Closed-walk bounds for the Γ-matrix Kitaev model on a 3/8-depleted body-centred cubic lattice, K = (1, 3, 2, 3)

Spins 3/2, each with five anticommuting Hermitian matrices Γ that square to 1, sit on an infinite body-centred cubic lattice with 3/8 of its sites removed. Its 3D cell has five sites (A1 to A4, B), and A2(1,0,−1) is A2 shifted by (1,0,−1) cells. Each cell's twelve bonds form four symmetry classes:
class 1, K₁ = 1: A1–A2, A1–A2(1,0,−1), A3–A4, A3–A4(−1,0,1) (making chains)
class 2, K₂ = 3: A1–A4, A2–A3 (making dimers)
class 3, K₃ = 2: A1–A3(0,1,0), A2–A4(−1,1,1) (making dimers)
class 4, K₄ = 3: A1–B, A2–B(−1,0,0), A3–B, A4–B(0,0,−1) (making four-arm stars)
A site uses a different Γ for each of its bonds in H = Σ K ΓᵢΓⱼ. Bound the ground-state energy per site, e, without assuming a flux sector.

Bounds are rounded outwards (lower ones down, upper ones up). Gaps come from the printed bounds.

Kitaev's mapping turns H into free Majorana fermions with conserved bond signs uᵢⱼ = −uⱼᵢ = ±1. For the best signs, e = −⟨|ε|⟩/2, averaged over the eigenvalues ε of Mᵢⱼ = iKuᵢⱼ. Row sums show |ε| ≤ 12. The moments μₙ = ⟨εⁿ⟩ count closed walks, and odd loops cancel against their reverses. Let w₁, w₂, w₃ be the mean product of iu around these loops, from −1 (π flux) to 1:
w₁: A1–A2–A3–B, four squares a cell
w₂: A1–A2–A3–A4, two squares a cell
w₃: A1–A2–A4(−1,1,1)–A3(0,1,0), two squares a cell
With ΣK² = 24 at A1 and 36 at B,
  μ₂ = 132/5
  μ₄ = 6156/5 + (864/5)w₁ + (144/5)w₂ + (64/5)w₃
  μ₆ = 338568/5 + 20736w₁ + (16416/5)w₂ + (8256/5)w₃ + (14352/5)v
where −1 ≤ v ≤ 1 averages the 19 further loops a cell that 6 steps can trace.

Cauchy–Schwarz gives e ≥ −√μ₂/2 ≥ −2.5691. An even polynomial that touches t = |ε| from above at 3 and 7 uses more:
  53361 + 9223t² − 137t⁴ + t⁶ − 42000t = (t − 3)²(t − 7)²(121 + 20t + t²) ≥ 0.
Averaging gives 42000⟨|ε|⟩ ≤ 979437/5 − (14688/5)w₁ − (3312/5)w₂ − (512/5)w₃ + (14352/5)v, which is at most 1012301/5, at w₁ = −1, w₂ = −1, w₃ = −1 and v = 1. So e ≥ −1012301/420000 > −2.4103.

For a trial sector, take u = 1 along each bond as listed, but −1 on A1–A2, A1–A2(1,0,−1), A3–B, A1(0,0,1)–A4(0,0,1) and A1(0,0,1)–A3(0,1,1), repeated by (1,0,0), (1,0,−2) and (0,1,0). Then w₁ = −1, w₂ = 1 and w₃ = −1, and this sector has μ₄ = 5372/5 and μ₆ = 243576/5. Hölder's inequality gives e ≤ −√(μ₂³/μ₄)/2 ≤ −2.0691, and polynomials under |ε| of degree 8 and 32 give −2.2221 and −2.3173. An uncertified band sum is −2.3195.

Any even polynomial above |ε| on [0, 12] bounds e from below once every loop is given its worst flux. A linear program picks one of each degree, and Sturm's theorem checks it. The last two columns describe the uncertified optimum, and like the gap they use the loop relations.
degree | loop types | e ≥ | with loop relations | relative gap to −2.3173 | touches at t | w₁, w₂, w₃
2 | 0 | −2.5691 | −2.5691 | 11% | 5.1 | –
4 | 3 | −2.5138 | −2.5033 | 8.0% | 4.8, 12.0 | −1, 1, −1
6 | 10 | −2.4086 | −2.3800 | 2.7% | 3.1, 7.0 | −1, 1, −1
8 | 50 | −2.4086 | −2.3716 | 2.3% | 2.9, 6.9, 12.0 | −1, 1, −1
10 | 361 | −2.4086 | −2.3422 | 1.1% | 2.3, 5.9, 7.8 | −0.82, 0.64, −0.73
Two loops of type 1 merge into one of type 2, whose sign is their product. That relation requires −2w₁ − w₂ ≤ 1. Without the relations, the optimum at degree 4 has w₁ = −1 and w₂ = −1, which makes the left side 3.

The best lower bound is the table's entry for degree 10 with loop relations, from a separate polynomial that isn't printed. So −2.3422 ≤ e ≤ −2.3173. At degree 10 with the loop relations, w₁ ≥ 0.02 would force e ≥ −2.3172, so over 49% of those squares have π flux. The 0.0249 between the bounds is too wide for this energy argument to fix the sign of w₁, w₂ or w₃.